Ground-state bootstrap of a loop of three Josephson junctions

Superconducting islands 1 and 2 and the ground, 0, are joined by the junctions 1–0 (two pairs at a time), 1–2 and 2–0. A junction of the default area, 1, has capacitance C and Josephson energy 6, in units of e²/2C. A further capacitance 2C joins 1–2. H = 4nᵀc⁻¹n + V, where c is the capacitance matrix in units of C, nⱼ = −i ∂/∂φⱼ counts Cooper pairs, with no cut-off, and
  V = −6 cos φ₂ − 6 cos 2φ₁ − 6 cos(φ₁ − φ₂).
Bound the ground energy E₀ on both sides.

Bounds, including derived ones, are rounded outwards (lower ones down, upper ones up). Gaps and growth factors come from the printed numbers.

Here c = [4, −3; −3, 4], so the charging energy is (16n₁² + 24n₁n₂ + 16n₂²)/7. The ground state is invariant under (φ₁, φ₂) → (−φ₁, −φ₂). For an angle θ, write i[H, θ] = 2κm with [θ, m] = i, and V′ = i[m, V]. The stationarity of m sin tθ is the recursion 2κt⟨m cos tθ m⟩ = ⟨V′ sin tθ⟩ − ½κt³⟨cos tθ⟩. For instance, at t = 1:
  θ = 2φ₁: κ = 64/7, m = 0.5n₁ + 0.375n₂, V′ = 2.25 sin φ₂ + 6 sin 2φ₁ + 0.75 sin(φ₁ − φ₂)
    ⟨m cos θ m⟩ = (168 − 256⟨cos 2φ₁⟩ + 21⟨cos(φ₁ + φ₂)⟩ − 63⟨cos(2φ₁ + φ₂)⟩ + 63⟨cos(2φ₁ − φ₂)⟩ − 168⟨cos 4φ₁⟩ − 21⟨cos(3φ₁ − φ₂)⟩)/1024
  θ = φ₁ − φ₂: κ = 8/7, m = 0.5n₁ − 0.5n₂, V′ = −3 sin φ₂ + 6 sin 2φ₁ + 6 sin(φ₁ − φ₂)
    ⟨m cos θ m⟩ = (42 + 21⟨cos φ₁⟩ + 42⟨cos(φ₁ + φ₂)⟩ − 8⟨cos(φ₁ − φ₂)⟩ − 21⟨cos(φ₁ − 2φ₂)⟩ − 42⟨cos(3φ₁ − φ₂)⟩ − 42⟨cos(2φ₁ − 2φ₂)⟩)/32
  θ = φ₂: κ = 16/7, m = 0.75n₁ + n₂, V′ = 6 sin φ₂ + 9 sin 2φ₁ − 1.5 sin(φ₁ − φ₂)
    ⟨m cos θ m⟩ = (84 + 21⟨cos φ₁⟩ − 32⟨cos φ₂⟩ − 84⟨cos 2φ₂⟩ − 126⟨cos(2φ₁ + φ₂)⟩ + 126⟨cos(2φ₁ − φ₂)⟩ − 21⟨cos(φ₁ − 2φ₂)⟩)/128

For a real periodic F, H is the local energy ε = (H exp F)/exp F plus a positive form in the operators ∂ⱼ − ∂ⱼF. Take
  F = 0.8 cos φ₂ + 0.4 cos 2φ₁ + 1.5 cos(φ₁ − φ₂)
  ∂₁F = −0.8 sin 2φ₁ − 1.5 sin(φ₁ − φ₂)
  ∂₂F = −0.8 sin φ₂ + 1.5 sin(φ₁ − φ₂)
  ε = (−481 − 120 cos φ₁ − 730 cos φ₂ − 410 cos 2φ₁ − 120 cos(φ₁ + φ₂) − 750 cos(φ₁ − φ₂) + 128 cos 2φ₂ + 192 cos(2φ₁ + φ₂) − 192 cos(2φ₁ − φ₂) + 120 cos(φ₁ − 2φ₂) + 128 cos 4φ₁ + 120 cos(3φ₁ − φ₂) + 225 cos(2φ₁ − 2φ₂))/175
A sum of squares proves ε ≥ −11.56, so E₀ ≥ −11.56.

At level L, an operator O combines products of up to L of V's exponentials, and of up to L − 1 with one nⱼ. Every state has ⟨O†O⟩ ≥ 0, and the ground state is stationary and has ⟨O†[H, O]⟩ ≥ 0 too. The least and greatest ⟨H⟩ that they allow bound E₀, by exactly checked semidefinite duals. The gap is from the lower bound to the best trial energy, relative to the zero-point energy, E₀ − min V ≈ 7.39.

L | operators | lower, from ⟨O†O⟩ alone | lower | upper | gap | seconds
1 | 9 | −11.58 | −11.33 | none | 0.097 | 0.04
2 | 39 | −10.6176 | −10.61547 | −2.32 | 1.3×10⁻⁴ | 0.4
3 | 103 | −10.61471 | −10.6144915 | −7.94 | 1.4×10⁻⁶ | 9

Trial states give E₀ ≤ −9.22 (a product state) and E₀ ≤ −10.6144815 (all |nⱼ| ≤ 15). With constraints left out at level 2:

restriction | lower | distance from the best trial energy grows by
only multiples of one term's angle | −10.633 | ×19
⟨O†[H, O]⟩ ≥ 0 only at level 1, stationarity kept | −10.6174 | ×3.0
no product of two exponentials | −10.654 | ×40
no new operator uses φ₁ − φ₂ | −10.652 | ×38
no new operator uses φ₂ | −10.671 | ×57

The constraints bound other means too. The last two columns are uncertified.

mean of | certified at level 2, with ⟨H⟩ ≤ the trial energy | an optimum of ⟨O†O⟩ ≥ 0 at level 1 | product state
cos 2φ₁ | [0.5950, 0.5963] | 0.63 | 0.61
cos(φ₁ − φ₂) | [0.88135, 0.88197] | 0.88 | 0.74
cos φ₂ | [0.8424, 0.8436] | 0.84 | 0.84
n₁² | [1.4451, 1.4517] | 1.09 | 1.00
n₁n₂ | [−0.7539, −0.7506] | −0.64 | 0 within 10⁻⁴
n₂² | [1.1254, 1.1287] | 0.96 | 0.72

O = 0.2 sin φ₂ − sin(φ₁ − φ₂) has zero mean, ⟨O[H, O]⟩ ≤ 1.16 and ⟨O²⟩ ≥ 0.255, so E₁ − E₀ ≤ 4.550 (diagonalization gives 4.423). The harmonic approximation min V + ½Σω, with min V ≈ −18 and ω ≈ 4.82, 11.30, gives −9.94, which is provably too high.